Bounds on ⟨1/r₁₂⟩ and ⟨1/r₂⟩ in the lowest Pᵉ state of charges −2, −1, +3 with masses 2, 1, ∞

Particles 1, 2 and 3 have charges −2, −1, +3 and masses 2, 1, ∞, and move in continuous space. With ħ = 1,
H = p₁²/4 + p₂²/2 − 6/r₁ − 3/r₂ + 2/r₁₂,
where r₁ and r₂ are measured from particle 3.
The Pᵉ sector has L = 1 and even parity. Enclose ⟨1/r₁₂⟩ and ⟨1/r₂⟩ in the lowest Pᵉ state of the exact problem.

Bounds and intervals are rounded outwards (lower ends down, upper ends up). Percentages come from the printed bounds.

Let E(h) be the sector's lowest level for H + hO. The exact state of H is a trial function for it, so E(h) ≤ E(0) + h⟨O⟩, and for h > 0
(E(h) − E(0))/h ≤ ⟨O⟩ ≤ (E(0) − E(−h))/h.
Both sides need lower bounds on E(±h), but only an upper bound on E(0), which Rayleigh–Ritz gives. The lower bounds are Temple's E ≥ ⟨H⟩ − σ²/(ρ − ⟨H⟩), with σ² the variance of Lehmann's optimal function. The number ρ bounds the second level of H ± hO from below. It comes from a comparison atom with a fixed centre, by Bazley's projection, which replaces 1/r₁₂ by the inverse of the matrix of r₁₂ on a few hydrogenic states. If each energy is enclosed to within δ, then for small h the interval's width is about |E″|h + 2δ/h, and the two errors balance at h = √(2δ/|E″|).

O = 1/r₁₂ in the Pᵉ state. The functions are
ψ = AP(Ω) exp(−6r₁ − 0.85r₂) + AP(Ω − 1) exp(−10r₁ − 10r₂),
where wⱼ = xⱼ + iyⱼ, A = w₁z₂ − z₁w₂, and each P(n) is any polynomial of degree n in r₁, r₂, r₁₂ (absent for n < 0).
h | ⟨O⟩ at Ω = 3 (30 terms, 0.2 s) | ⟨O⟩ at Ω = 4 (55 terms, 0.7 s) | ⟨O⟩ at Ω = 6 (140 terms, 7 s)
0.2 | [0.17, 0.32] | [0.224, 0.294] | [0.233, 0.287]
0.06 | [0.16, 0.36] | [0.234, 0.289] | [0.251, 0.270]
0.02 | [0.00, 0.52] | [0.20, 0.32] | [0.255, 0.266]
0.006 | [−0.6, 1.1] | [0.07, 0.45] | [0.251, 0.270]
0.002 | [−2.3, 2.8] | [−0.3, 0.9] | [0.236, 0.285]
0.0006 | [−9, 9] | [−1.6, 2.2] | [0.17, 0.35]
At h = −0.02, H + hO = 0.25p₁² + 0.5p₂² − 6/r₁ − 3/r₂ + 1.98/r₁₂. Without the repulsion its second level is 2p3p at −9.50000, and projecting on 7 states gives −9.06020, so ρ = −9.0602. The last column's entry at h = 0.02 comes from E(−0.02) ≥ −9.134583, E(0) ≤ −9.129272 and E(0.02) ≥ −9.124164, and the others likewise from bounds that aren't shown. The Ritz functions themselves give ⟨O⟩ = 0.262, 0.261 and 0.260, uncertified. Second differences of Ritz values give |E″| ≈ 0.26, so the balance predicts h ≈ 0.092 at Ω = 4 (δ = 0.0011) and h ≈ 0.019 at Ω = 6 (δ = 4.8e-5), and is quoted only where it fits the table.

O = 1/r₂ in the Pᵉ state.
h | ⟨O⟩ at Ω = 3 (30 terms, 0.3 s) | ⟨O⟩ at Ω = 4 (55 terms, 1 s) | ⟨O⟩ at Ω = 6 (140 terms, 7 s)
0.2 | [0.19, 0.33] | [0.229, 0.301] | [0.235, 0.292]
0.06 | [0.17, 0.37] | [0.238, 0.294] | [0.254, 0.273]
0.02 | [0.01, 0.53] | [0.20, 0.33] | [0.258, 0.269]
0.006 | [−0.6, 1.2] | [0.08, 0.46] | [0.254, 0.273]
0.002 | [−2.3, 2.8] | [−0.3, 0.9] | [0.238, 0.288]
0.0006 | [−9, 9] | [−1.6, 2.2] | [0.18, 0.35]
At h = −0.02, H + hO = 0.25p₁² + 0.5p₂² − 6/r₁ − 3.02/r₂ + 2/r₁₂. Without the repulsion its second level is 2p3p at −9.50669, and projecting on 7 states gives −9.06022, which rounds down to ρ = −9.0603. The last column's entry at h = 0.02 comes from E(−0.02) ≥ −9.134642, E(0) ≤ −9.129272 and E(0.02) ≥ −9.124112, and the others likewise from bounds that aren't shown. The Ritz functions themselves give ⟨O⟩ = 0.265, 0.263 and 0.263, uncertified. Second differences of Ritz values give |E″| ≈ 0.28, so the balance predicts h ≈ 0.19 at Ω = 3 (δ = 0.0050), h ≈ 0.089 at Ω = 4 (δ = 0.0011) and h ≈ 0.019 at Ω = 6 (δ = 4.8e-5).

What follows, from the best two ends in each table.
0.255 ≤ ⟨1/r₁₂⟩ ≤ 0.266, a width of 4.2% of its midpoint. By Jensen's inequality ⟨r₁₂⟩ ≥ 3.75.
0.258 ≤ ⟨1/r₂⟩ ≤ 0.269, a width of 4.2% of its midpoint. By Jensen's inequality ⟨r₂⟩ ≥ 3.71.